A local energy with a node for a sum of exponentials

(a) A particle in three dimensions has H = −∇² + V with V = −60e^(−2r) − e^(−3r) (ħ²/2m = 1). E₀ < E₁ < … are its levels among s states. Bound the excited level E₁.
(b) As in (a), with V = −60e^(−2r) − 4e^(−3r).
(c) As in (a), with V = −60e^(−2r) − 16e^(−3r).

Bounds are rounded outwards (lower ones down, upper ones up). Gaps and percentages come from the rounded numbers as printed.

(a) On u = rψ, with u(0) = 0, H acts as −u″ + Vu. Put z = 1 − e^(−r) ∈ (0, 1), so that z′ = 1 − z and V = −61 + 123z − 63z² + z³.

Let ξ = P exp(−∫W dr) have one node. States that vanish at ξ's node form a subspace of codimension one, on which Barta's argument works on each side, so E₁ ≥ inf U with U = Hξ/ξ = V + W′ − W² + (2WP′ − P″)/P. W is chosen to cancel the pole, and primes mean d/dr.

Take P = z − 1/4 and W = 3 − 7/(8z). Then
  2WP′ − P″ = −7/(4z) + 35/4 − 7z = (7/z − 7)(z − 1/4)
  V + W′ − W² = 7/(64z²) + 35/(8z) − 70 + 123z − 63z² + z³
  U = 7/(64z²) + 91/(8z) − 77 + 123z − 63z² + z³
  z²(U + 9) = 7/64 + 91z/8 − 68z² + 123z³ − 63z⁴ + z⁵ = (z − 2/5)²[z(1 − z)(306/5 − z) + 297z/25 + 52/125] + 8563/200000 + 3z/200 ≥ 0
so E₁ ≥ −9.

Upper bound. The eigenvalues of H on any two-dimensional subspace, its Ritz values, lie above E₀ and E₁ in turn. Take φ = z e^(−r) and the orthogonal χ = (z − 3/5)φ. Matrix elements are taken as (g, Hh) = ∫(g′h′ + Vgh). Averaging over the normalized φ², ⟨zⁿ⁺¹⟩/⟨zⁿ⟩ = (n + 3)/(n + 5), so ⟨1/z²⟩ = 6, ⟨1/z⟩ = 2, ⟨z⟩ = 3/5, ⟨z²⟩ = 2/5, ⟨z³⟩ = 2/7, ⟨z⁴⟩ = 3/14 and ⟨z⁵⟩ = 1/6. Then
  (φ, Hφ) = ⟨1/z² − 4/z − 57 + 123z − 63z² + z³⟩ = 6 − 8 − 57 + 369/5 − 126/5 + 2/7 = −354/35
  (φ, Hχ) = ⟨−3/(5z²) + 22/(5z) + 136/5 − 644z/5 + 804z²/5 − 318z³/5 + z⁴⟩ = −18/5 + 44/5 + 136/5 − 1932/25 + 1608/25 − 636/35 + 3/14 = 519/350
  (χ, Hχ) = ⟨9/(25z²) − 96/(25z) − 203/25 + 2457z/25 − 5557z²/25 + 4974z³/25 − 321z⁴/5 + z⁵⟩ = 54/25 − 192/25 − 203/25 + 7371/125 − 11114/125 + 9948/175 − 963/70 + 1/6 = −863/2625
  ‖χ‖² = ⟨9/25 − 6z/5 + z²⟩ = 9/25 − 18/25 + 2/5 = 1/25
The Ritz values solve (E + 354/35)(E + 863/105) = 269361/4900, so E₀ ≤ −55/6 − √((199/210)² + 269361/4900) < −16.64 and E₁ ≤ −55/6 + √((199/210)² + 269361/4900) = √98554/42 − 55/6 < −1.69.

So −9.00 ≤ E₁ ≤ −1.69, a gap of 49% of the spacing E₁ − E₀ (15.0). Numerically (uncertified) E₁ ≈ −2.371. On the same scale the lower bound misses it by 44%, and the upper by 4.5%.

(b) Put z = 1 − e^(−r) ∈ (0, 1), so that z′ = 1 − z and V = −64 + 132z − 72z² + 4z³.

Take P = z − 1/4 and W = 10/3 − 23/(24z). Then
  2WP′ − P″ = −23/(12z) + 115/12 − 23z/3 = (23/(3z) − 23/3)(z − 1/4)
  V + W′ − W² = 23/(576z²) + 391/(72z) − 676/9 + 132z − 72z² + 4z³
  U = 23/(576z²) + 943/(72z) − 745/9 + 132z − 72z² + 4z³
  z²(U + 9) = 23/576 + 943z/72 − 664z²/9 + 132z³ − 72z⁴ + 4z⁵ = z(z − 5/12)²[(1 − z)(194/3 − 4z) + 113/12] + z(407/1728 − 13z/108) + 23/576 ≥ 0
so E₁ ≥ −9.

Upper bound. Take φ = z e^(−r) and the orthogonal χ = (z − 3/5)φ. Averaging over the normalized φ², ⟨zⁿ⁺¹⟩/⟨zⁿ⟩ = (n + 3)/(n + 5), so ⟨1/z²⟩ = 6, ⟨1/z⟩ = 2, ⟨z⟩ = 3/5, ⟨z²⟩ = 2/5, ⟨z³⟩ = 2/7, ⟨z⁴⟩ = 3/14 and ⟨z⁵⟩ = 1/6. Then
  (φ, Hφ) = ⟨1/z² − 4/z − 60 + 132z − 72z² + 4z³⟩ = 6 − 8 − 60 + 396/5 − 144/5 + 8/7 = −366/35
  (φ, Hχ) = ⟨−3/(5z²) + 22/(5z) + 29 − 686z/5 + 876z²/5 − 372z³/5 + 4z⁴⟩ = −18/5 + 44/5 + 29 − 2058/25 + 1752/25 − 744/35 + 6/7 = 39/25
  (χ, Hχ) = ⟨9/(25z²) − 96/(25z) − 46/5 + 2628z/25 − 5983z²/25 + 5496z³/25 − 384z⁴/5 + 4z⁵⟩ = 54/25 − 192/25 − 46/5 + 7884/125 − 11966/125 + 10992/175 − 576/35 + 2/3 = −932/2625
  ‖χ‖² = ⟨9/25 − 6z/5 + z²⟩ = 9/25 − 18/25 + 2/5 = 1/25
The Ritz values solve (E + 366/35)(E + 932/105) = 1521/25, so E₀ ≤ −29/3 − √((83/105)² + 1521/25) < −17.5 and E₁ ≤ −29/3 + √((83/105)² + 1521/25) = √27106/21 − 29/3 < −1.8.

So −9.0 ≤ E₁ ≤ −1.8, a gap of 46% of the spacing E₁ − E₀ (15.8). Numerically (uncertified) E₁ ≈ −2.61. On the same scale the lower bound misses it by 40%, and the upper by 5.1%.

(c) Put z = 1 − e^(−r) ∈ (0, 1), so that z′ = 1 − z and V = −76 + 168z − 108z² + 16z³.

Take P = z − 1/4 and W = 7/2 − 1/z. Then
  2WP′ − P″ = −2/z + 10 − 8z = (8/z − 8)(z − 1/4)
  V + W′ − W² = 6/z − 353/4 + 168z − 108z² + 16z³
  U = 14/z − 385/4 + 168z − 108z² + 16z³
  z(U + 21/2) = 14 − 343z/4 + 168z² − 108z³ + 16z⁴ = (z − 3/8)²[(1 − z)(80 − 16z) + 76/23] + (961/92)(z − 29/62)² ≥ 0
so E₁ ≥ −21/2 = −10.5.

Upper bound. Take φ = z e^(−3r/2) and the orthogonal χ = (z − 1/2)φ. Averaging over the normalized φ², ⟨zⁿ⁺¹⟩/⟨zⁿ⟩ = (n + 3)/(n + 6), so ⟨1/z²⟩ = 10, ⟨1/z⟩ = 5/2, ⟨z⟩ = 1/2, ⟨z²⟩ = 2/7, ⟨z³⟩ = 5/28, ⟨z⁴⟩ = 5/42 and ⟨z⁵⟩ = 1/12. Then
  (φ, Hφ) = ⟨1/z² − 5/z − 279/4 + 168z − 108z² + 16z³⟩ = 10 − 25/2 − 279/4 + 84 − 216/7 + 20/7 = −65/4
  (φ, Hχ) = ⟨−1/(2z²) + 9/(2z) + 211/8 − 605z/4 + 222z² − 116z³ + 16z⁴⟩ = −5 + 45/4 + 211/8 − 605/8 + 444/7 − 145/7 + 40/21 = 34/21
  (χ, Hχ) = ⟨1/(4z²) − 13/(4z) − 79/16 + 381z/4 − 1035z²/4 + 280z³ − 124z⁴ + 16z⁵⟩ = 5/2 − 65/8 − 79/16 + 381/8 − 1035/14 + 50 − 310/21 + 4/3 = −33/112
  ‖χ‖² = ⟨1/4 − z + z²⟩ = 1/4 − 1/2 + 2/7 = 1/28
The Ritz values solve (E + 65/4)(E + 33/4) = 4624/63, so E₀ ≤ −49/4 − √(4² + 4624/63) < −21.70 and E₁ ≤ −49/4 + √(4² + 4624/63) = 16√154/21 − 49/4 < −2.79.

So −10.50 ≤ E₁ ≤ −2.79, a gap of 41% of the spacing E₁ − E₀ (18.8). Numerically (uncertified) E₁ ≈ −3.661. On the same scale the lower bound misses it by 36%, and the upper by 4.6%.